Sturm sequences for a biaxial spin 7 in a field

A spin 7 has H = D(Sᶻ)² + bSᶻ + g[(S⁺)² + (S⁻)²]/2, in the sector of odd Sᶻ. Enclose the two lowest levels E₀ and E₁ for
  (a) D = −1, b = 2, g = 2
  (b) D = 1, b = 8, g = 3
  (c) D = −2, b = 1, g = 1

Bounds are rounded outwards (lower ones down, upper ones up), and square roots are rounded up. Percentages come from the rounded numbers as printed, and are rounded up.

(a) In the states with Sᶻ = 2k − 7, for k = 0 to 7, H is tridiagonal, and the squared element from k to k + 1 is cₖ = g²(k + 1)(2k + 1)(7 − k)(13 − 2k). The diagonal is d = (−63, −35, −15, −3, 1, −3, −15, −35), and c = (364, 1584, 2700, 3136, 2700, 1584, 364). With √c ≤ (19.1, 39.8, 52, 56, 52, 39.8, 19.1), Gershgorin gives E₀ ≥ −111. Gaussian elimination writes H − E as a sum of squares, weighted by the pivots q₀ = d₀ − E and qₖ₊₁ = dₖ₊₁ − E − cₖ/qₖ. By Sylvester's law of inertia, as many are negative as there are levels below E. They are exact fractions, shown rounded:
E | pivots (rounded) | levels below E
−99.6 | 36.60, 54.65, 55.62, 48.05, 35.34, 20.20, 6.19, 5.78 | 0
−99.5 | 36.50, 54.53, 55.45, 47.81, 34.90, 19.15, 1.76, −141.94 | 1
−77.5 | 14.50, 17.40, −28.55, 169.06, 59.95, 29.46, 8.74, 0.84 | 1
−77.4 | 14.40, 17.12, −30.11, 164.07, 59.29, 28.86, 7.51, −6.07 | 2
So −99.6 < E₀ < −99.5 and −77.5 < E₁ < −77.4. E₁ − E₀ is 22.1 to within 0.5%.

(b) The diagonal is d = (−7, −15, −15, −7, 9, 33, 65, 105), and c = (819, 3564, 6075, 7056, 6075, 3564, 819). With √c ≤ (28.7, 59.7, 78, 84, 78, 59.7, 28.7), Gershgorin gives E₀ ≥ −169.
E | pivots (rounded) | levels below E
−139 | 132.00, 117.80, 93.74, 67.20, 42.99, 30.70, 87.91, 234.68 | 0
−138 | 131.00, 116.75, 92.47, 65.30, 38.95, 15.04, −33.92, 267.15 | 1
−77 | 70.00, 50.30, −8.85, 756.06, 76.67, 30.76, 26.14, 150.67 | 1
−76 | 69.00, 49.13, −11.54, 595.36, 73.15, 25.95, 3.66, −42.99 | 2
So −139 < E₀ < −138 and −77 < E₁ < −76. E₁ − E₀ is 62 to within 1.7%.

(c) The diagonal is d = (−105, −55, −21, −3, −1, −15, −45, −91), and c = (91, 396, 675, 784, 675, 396, 91). With √c ≤ (9.6, 19.9, 26, 28, 26, 19.9, 9.6), Gershgorin gives E₀ ≥ −114.6.
E | pivots (rounded) | levels below E
−107 | 2.00, 6.50, 25.08, 77.08, 95.83, 84.96, 57.34, 14.41 | 0
−106.9 | 1.90, 4.01, −12.97, 155.94, 100.87, 85.21, 57.25, 14.31 | 1
−93.2 | −11.80, 45.91, 63.57, 79.58, 82.35, 70.00, 42.54, 0.06 | 1
−93.1 | −11.90, 45.75, 63.44, 79.46, 82.23, 69.89, 42.43, −0.04 | 2
So −107 < E₀ < −106.9 and −93.2 < E₁ < −93.1. E₁ − E₀ is 13.8 to within 0.8%.